A spin-1 Coulomb problem with Weyl spin–orbit coupling, in a Zeeman field

In effective atomic units, H = ½p² + 0.4S·p − ½S_z − 1/r, with spin-1 matrices S. Enclose E, the lowest level with J_z = L_z + S_z = 0, in the 3D continuum.

Bounds are rounded outwards (lower ones down, upper ones up). Gaps and percentages come from the printed numbers.

Without the attraction, H₀ has the lowest band ½p² − √((0.4p_x)² + (0.4p_y)² + (0.4p_z − 0.5)²). At its minimum the spin lies along the field, and the energy is E₀ = −0.4²/2 − 0.5 = −0.58.

Absorbing the coupling into a matrix gauge field costs at most (0.16 + 0.16)/2, so the diamagnetic inequality gives E ≥ −0.5 − 0.16 − 0.5 = −1.16. Giving 0.355p² to the attraction puts its lowest level in this sector, n = 1, at −0.5/0.71. Then the band of H₀ − 0.355p² starts at −0.4²/0.58 − 0.5 = −45/58. Together, E ≥ −1.4801. From above, the trial function e^(−λr) with nℓ, m, spin = 1s, 0, 0 has ⟨H⟩ = 0.5λ² − λ, and λ = 1 gives E ≤ −0.5.

To prove E ≥ ε, show that H − ε has no negative eigenvalue. For a share t of the kinetic energy, write H − ε = [t(p² + λ²)/2 − 1/r] + W. The bracket is diagonal in the Sturmians, which are Coulomb functions with the common exponent λ and ⟨1/r⟩ = 1, here times i^ℓ. Its entries are tλn − 1, with n = radial nodes + ℓ + 1, so only the first few are negative. If W ≥ 0, then W ≥ WP(PWP)⁻¹PW for any projector P (Aronszajn), and with P on a few Sturmians that leaves a finite matrix. For one function φ, with w = ⟨s, Wφ⟩ on each Sturmian s, the determinant changes sign, so that one negative eigenvalue is lifted, if ⟨φ, Wφ⟩ + Σw²/(tλn − 1) < 0. Sturmians left out of a table have w = 0.

Take t = 0.56, λ = 1.1 and ε = −1.03. Then the band of H₀ − 0.28p² starts at −0.4²/0.88 − 0.5 = −15/22. That is at least ε + tλ²/2 = −0.6912, so W ≥ 0. For the single Sturmian φ with nℓ, m, spin = 1s, 0, 0, which S_z annihilates,
  Wφ = [0.484/r + 0.425 + 0.4S·p]φ.
The table has each operator's element between s and φ at λ = 1. By scaling, w is their sum with the weights 0.425/1.1 ≈ 0.38636 and 0.4, plus 0.484 for s = φ.
s (nℓ, m, spin) | overlap | S·p | w | tλn − 1 | w²/(tλn − 1)
1s, 0, 0 | 1 | 0 | 0.8704 | −0.384 | −1.973
2s, 0, 0 | −√2/2 | 0 | −0.2732 | 0.232 | 0.3217
2p, 1, −1 | 0 | −√2/2 | −0.2828 | 0.232 | 0.3447
2p, −1, +1 | 0 | √2/2 | 0.2828 | 0.232 | 0.3447
The last column and ⟨φ, Wφ⟩ = 0.8704 add up to −0.092 < 0. That lifts the bracket's only negative entry, so E ≥ −1.03.

Now P takes all Sturmians with n ≤ N. The upper bound is Rayleigh–Ritz's in the same shells, with its own λ, and both are checked in interval arithmetic.
N | functions | λ | t | lower | upper | gap/binding | seconds, given λ
1 | 1 | 1.1 | 0.56 | −1.03 | −0.50 | 2.6 | 0.009
2 | 5 | 0.95 | 0.46 | −0.869 | −0.734 | 0.66 | 0.009
3 | 12 | 0.95 | 0.38 | −0.801 | −0.7781 | 0.11 | 0.01
5 | 35 | 0.95 | 0.357 | −0.78614 | −0.78581 | 0.0016 | 0.02
7 | 70 | 0.8 | 0.44 | −0.7859470 | −0.7859435 | 1.7e-5 | 0.01
10 | 145 | 0.8 | 0.44 | −0.7859449681 | −0.7859449645 | 1.7e-8 | 0.03
The binding energy obeys 0.2059449645 ≤ E₀ − E ≤ 0.2059449681, and relative gaps use its lower end. The earlier lower bounds fall short of the best upper one by 182% (diamagnetic inequality), 337% (shared kinetic energy) and 119% (one-function projection).

Perturbation theory from −1/2 adds −0.16 (ℓ = 1) at second order. Its total, −0.660, is above the best upper bound by 61% of the binding energy.

Keeping only the lowest angular momenta, at N = 7 and the same λ, with t searched afresh:
max ℓ | its weight in ψ at N = 10 (uncertified) | lower | upper
0 | 0.2949 | −1.04 | −0.50
1 | 0.5331 | −0.848 | −0.739
2 | 0.1493 | −0.797 | −0.7798
3 | 0.0205 | −0.7870 | −0.78527
4 | 0.0020 | −0.786020 | −0.785884

The best Ritz function's moments (uncertified), with the first trial's in brackets, are ⟨1/r⟩ ≈ 0.607 (1.00), ⟨r⟩ ≈ 2.64 (1.50), ⟨S·p⟩ ≈ −0.718 (0) and ⟨S_z⟩ ≈ 0.677 (0).

Other levels, bounded the same way:
sector | level | lower | upper | level − E ≥ | ≤
J_z = 1 | 1 | −1.11910 | −1.11909 | −0.33316 | −0.33314
J_z = 2 | 1 | −0.72858 | −0.72857 | 0.05736 | 0.05738
J_z = −1 | 1 | −0.65293 | −0.65292 | 0.13301 | 0.13303

Varying a factor on the coupling:
factor | E₀ | binding at least | at most
0.3 | −0.5072 | 0.13425 | 0.13426
0.7 | −0.5392 | 0.16990 | 0.16991
1 | −0.58 | 0.20594 | 0.20595
1.4 | −0.6568 | 0.25900 | 0.25901